A moment hierarchy for spins 7/2 on a cuboctahedron with capped squares

All 18 sites have spin s = 7/2. H = Σ J Sᵢ·Sⱼ over 48 bonds:
J = 1 on the path 1–2–…–18, 1–6, 1–13, 1–17, 2–4, 2–6, 2–16, 2–17, 3–9, 3–16, 4–6, 4–8, 4–9, 5–7, 5–8, 6–13, 7–11, 7–12, 7–13, 8–10, 8–11, 9–15, 9–16, 10–15, 11–14, 11–15, 12–14, 13–17, 14–17, 14–18, 15–18, 16–18
It has 1.8×10¹⁶ states and 48 site symmetries. Enclose its ground-state energy E₀.

Bounds, including those in the coupled state's steps, are rounded outwards (lower ones down, upper ones up). Gaps and percentages come from the printed bounds.

Luttinger–Tisza. As a matrix, J + diag(μ) ⪰ 0 for μ = 2 on {1,3,5,10,12,18} and 3 on {2,4,6,7,8,9,11,13…17}. Then H + ½Σ μSᵢ² is a sum of squares, and E₀ ≥ −½Σ μ s(s+1) = −½(6×2×15.75 + 12×3×15.75) ≥ −378.00. With s² instead, unentangled states have ⟨H⟩ ≥ −294.00.

Or split H into solvable pieces and their symmetry images, and add up the minima. S(A) sums the spins on the sites A:
  0.25 S(1,2,6)² ≥ 0.25×(1/2)×(3/2) = 0.1875 [24 images]
  0.25 S(2,4,6)² ≥ 0.25×(1/2)×(3/2) = 0.1875 [8 images]
Pairs in several pieces get their full J: 2×0.5 = 1 on 1–2, 2–4 (and pairs equivalent by symmetry). Subtract the squares' s(s+1) terms, 24×15.75 = 378. So E₀ ≥ 24×0.1875 + 8×0.1875 − 378 = −372. Luttinger–Tisza's optimum would make 0.25 S(1,2,6)² ≈ 0.00, below its minimum.

From above, couple spins of sizes a and b to c (a ⊗ b → c), step by step. In a coupled state Sᵢ acts as gᵢS(A) (projection theorem), with g = 1 at first. Joining A to B adds the energy K times the product S(A)·S(B), where K = Σ J gᵢgⱼ over the bonds between them:
  Align S(1,4,7,10,14,16) to 21: g = 1/6.
  Align S(2,9,18) to 21/2: g = 1/3.
  Align S(3,6,8,15,17) to 35/2: g = 1/5.
  Align S(5,11,13) to 21/2: g = 1/3.
  S(5,11,13) with S₁₂, 21/2 ⊗ 7/2 → 7: product (56 − 120.75 − 15.75)/2 = −40.25, K = 2×1×(1/3) = 2/3, energy −161/6; g scales by (120.75 − 40.25)/56 = 23/16 and −7/16.
  S(1,4,7,10,14,16) with S(3,6,8,15,17), 21 ⊗ 35/2 → 31/2: product (255.75 − 462 − 323.75)/2 = −265, K = 14×1×(1/6)×(1/5) = 7/15, energy −371/3; g scales by (462 − 265)/255.75 = 788/1023 and 235/1023.
  S(2,9,18) with S(5,11,12,13), 21/2 ⊗ 7 → 35/2: product (323.75 − 120.75 − 56)/2 = 73.5, K = 0, energy 0; g scales by (120.75 + 73.5)/323.75 = 3/5 and 2/5.
  S(1,3,4,6,7,8,10,14,15,16,17) with S(2,5,9,11,12,13,18), 31/2 ⊗ 35/2 → 2: product (6 − 255.75 − 323.75)/2 = −286.75, K = 8×1×(394/3069)×(1/5) + 8×1×(394/3069)×(23/120) + 8×1×(47/1023)×(1/5) + 6×1×(47/1023)×(23/120) + 2×1×(−7/40)×(394/3069) = 2873/5940, energy < −138.69.
So E₀ ≤ −161/6 − 371/3 − 138.69 = −289.19, with S = 2.

Matrix-product states of spin 0 keeping 10, 30, 100 and 300 multiplets (180 s) certify E₀ ≤ −280.14, −309.09, −315.65 and −317.33. From below, minimize ⟨H⟩ over moments that obey ⟨O†O⟩ ≥ 0 for O in a growing span of operators, and two commutator conditions that any ground state meets. Quadratics are Sᵢ·Sⱼ, Sᵢ×Sⱼ and the symmetric traceless tensors SᵢᵃSⱼᵇ (also with i = j). Gaps are relative to the best trial energy, −317.33:
  the identity and the 18 spins, which is Luttinger–Tisza with the best μ (9 moments, <0.1 s): E₀ ≥ −378.00, gap 19%
  + quadratics on the 48 bonds (122 moments, 0.2 s): E₀ ≥ −324.86, gap 2.4%
  + quadratics on 120 pairs within distance 2 (324 moments, 0.5 s): E₀ ≥ −320.39, gap 0.96%
  + quadratics on all 153 pairs (339 moments, 0.7 s): E₀ ≥ −320.02, gap 0.85%
  + ⟨[H, Sᵢ·Sⱼ×Sₖ]⟩ = 0 (339 moments, 0.7 s): E₀ ≥ −319.99, gap 0.84%
  + ⟨[O†, [H, O]]⟩ ≥ 0 (339 moments, 3 s): E₀ ≥ −319.71, gap 0.75%
  + Sᵢ(Sⱼ·Sₖ) and Sᵢ·Sⱼ×Sₖ on connected sites (3348 moments, 37 s): E₀ ≥ −317.96, gap 0.20%
So −17.665 ≤ E₀/18 ≤ −17.629. Entanglement gains at least −294 + 317.33 = 23.33, and the enclosure's width, 0.63, is 2.7% of that.

The quadratics gain 57.98 in reaching −320.02. That bound falls to −325.44 (9% of the gain lost) without Sᵢ·Sⱼ, falls to −368.94 (84% of the gain lost) without Sᵢ×Sⱼ and barely changes without the tensors.

Uncertified mean ⟨Sᵢ·Sⱼ⟩ in the last relaxation (trial state in brackets), for 147 of the 153 pairs:
  distance 1: −6.74 (−6.72) on 24 pairs like 1–2, −6.51 (−6.50) on 24 pairs like 2–4
  distance 2: −5.94 (−5.96) on 12 pairs like 1–3, 11.74 (11.76) on 24 pairs like 1–4, −5.69 (−5.75) on 24 pairs like 2–7, 11.77 (11.80) on 12 pairs like 2–9
  distance 3: −5.88 (−5.90) on 24 pairs like 1–8
  distance 4: 11.52 (11.55) on 3 pairs like 1–10
The pieces' gap of 17% arises as the trial state's unrounded correlations give 0.25 S(1,2,6)² ≈ 1.8 against 0.1875 and 0.25 S(2,4,6)² ≈ 2.1 against 0.1875.

With ⟨H⟩ at most the trial energy, quadratics and commutators certify that in any ground state ⟨Sᵢ·Sⱼ⟩, averaged over the 24 pairs like 2–4, is in [−6.67, −6.25], out of [−15.75, 12.25]. Likewise S(S+1) ≤ 15, so the total spin is at most 3.